⁷Li in the p3/2–p1/2 shell model with a Gaussian force, spin 1/2

⁷Li is modelled as one proton and two neutrons outside an inert ⁴He core, in the finite basis of the orbits 0p3/2 and 0p1/2 at ε = 0 and 3 MeV. They interact only through the force v exp(−r₁₂²/b²), for oscillator orbitals of length b, with v = −30, −30, 6 and 6 MeV in triplet-even, singlet-even, triplet-odd and singlet-odd states. Bound E, the lowest of the 6 levels with spin I = 1/2.

Bounds are rounded outwards (lower ones down, upper ones up). Gaps come from the printed numbers.

Diagonal elements of the interaction V, in MeV:
p3/2–p3/2, J = 0…3: −3.29, −1.92, −0.81, −3.21
p3/2–p1/2, J = 1, 2: −3.55, −3.21 (T = 0) and 0.38, −2.01 (T = 1)
p1/2–p1/2, J = 0, 1: −1.45, −2.48
Between J = 0 pairs in p3/2, p1/2, V ≈ [−3.29, −2.60; −2.60, −1.45].

Average over all determinants of protons (p3/2)¹, neutrons (p3/2)². Pair counts times means of the unrounded V, isospin 0 then 1, are 1.25·(−2.823) + 1.75·(−1.226) for p3/2–p3/2. With Σε = 0, this centroid, taken without regard to spin, is −5.67.

H is the sum over 3 pairs of V + (ε₁ + ε₂)/2, whose lowest eigenvalues, with their (J, T), are at least −4.426 (0, 1), −4.256 (1, 0), −3.208 (3, 0) and −2.362 (2, 1). So E ≥ 3·(−4.426) ≥ −13.28.

Minimizing ⟨H⟩ over two-body density matrices that obey necessary conditions gives a lower bound. Coupled to good angular momentum, the matrix has 15 entries, with ⟨I²⟩ = 3/4 and ⟨T²⟩ ≥ 3/4. D, Q and G require ⟨O†O⟩ ≥ 0 for O = aa, a†a† and a†a, and T1 and T2 require ⟨O†O + OO†⟩ ≥ 0 for a†a†a† and a†a†a, in blocks labelled by the rank and isospin of O. Where a row's optimum clearly violates a block not yet imposed, one is named.
conditions | blocks, largest size | E ≥ | gap | violated eigenvalue | time
D | 6, 3 | −12.22 | 54% | G(1, 0): −0.076 | 30 ms
DQ | 12, 3 | −12.22 | 54% | G(1, 0): −0.076 | 30 ms
DG | 14, 4 | −11.55 | 39% | T2(3/2, 1/2): −0.029 | 30 ms
DQG | 20, 4 | −11.55 | 39% | T2(3/2, 1/2): −0.029 | 40 ms
+T1 | 27, 5 | −11.55 | 39% | T2(3/2, 1/2): −0.029 | 40 ms
+T2 | 36, 17 | −11.48 | 37% | – | 90 ms
From above, diagonalization (21 states, 20 ms) gives −9.91. So −11.48 ≤ E ≤ −9.91 MeV, with the lower bound from the +T2 row, whose own certificate isn't printed. Gaps to that upper bound are shares of 4.24 MeV, the trial state's gain below the centroid.

In the trial state, the DQG certificate's squares make up its gap of 1.64 MeV (G 98%, D 2%). Of its 8 G blocks, these matter most. Listed, from unrounded values, are the lowest eigenvalue at the DQ optimum, the MeV lost if the block is dropped, its squares' value in the trial state, and the main transitions in its leading square.
block | eigenvalue | loss | value | transitions
(1, 0) | −0.08 | 0.67 | 1.22 | 32% p3/2→p3/2, 32% p1/2→p3/2, 27% p1/2→p1/2
(2, 0) | 0.02 | 0.040 | 0.29 | 75% p1/2→p3/2, 25% p3/2→p1/2
(3, 0) | 0.07 | 0.010 | 0.09 | 100% p3/2→p3/2

The orbits' occupations (uncertified), and the number of pairs in the fullest J = 0 isotriplet:
optimum | p3/2 | p1/2 | pairs
DQ | 2.55 | 0.45 | 1.50
DQG | 2.62 | 0.38 | 1.65
+T1 | 2.62 | 0.38 | 1.65
+T2 | 2.59 | 0.41 | 1.51
diagonalization | 2.23 | 0.77 | 0.58

The lowest level of each of these spins, with the same H, has these two lower bounds and upper bound:
I | DQG | +T2 | E ≤
1/2 | −11.55 | −11.48 | −9.91
3/2 | −11.49 | −11.33 | −10.93
5/2 | −10.62 | −10.27 | −6.25
7/2 | −8.38 | −8.05 | −8.03
These figures can't order I = 1/2 against I = 3/2. Above the I = 3/2 level, I = 7/2 lies at 2.88 to 3.30 and I = 5/2 lies at 0.66 to 5.08 MeV.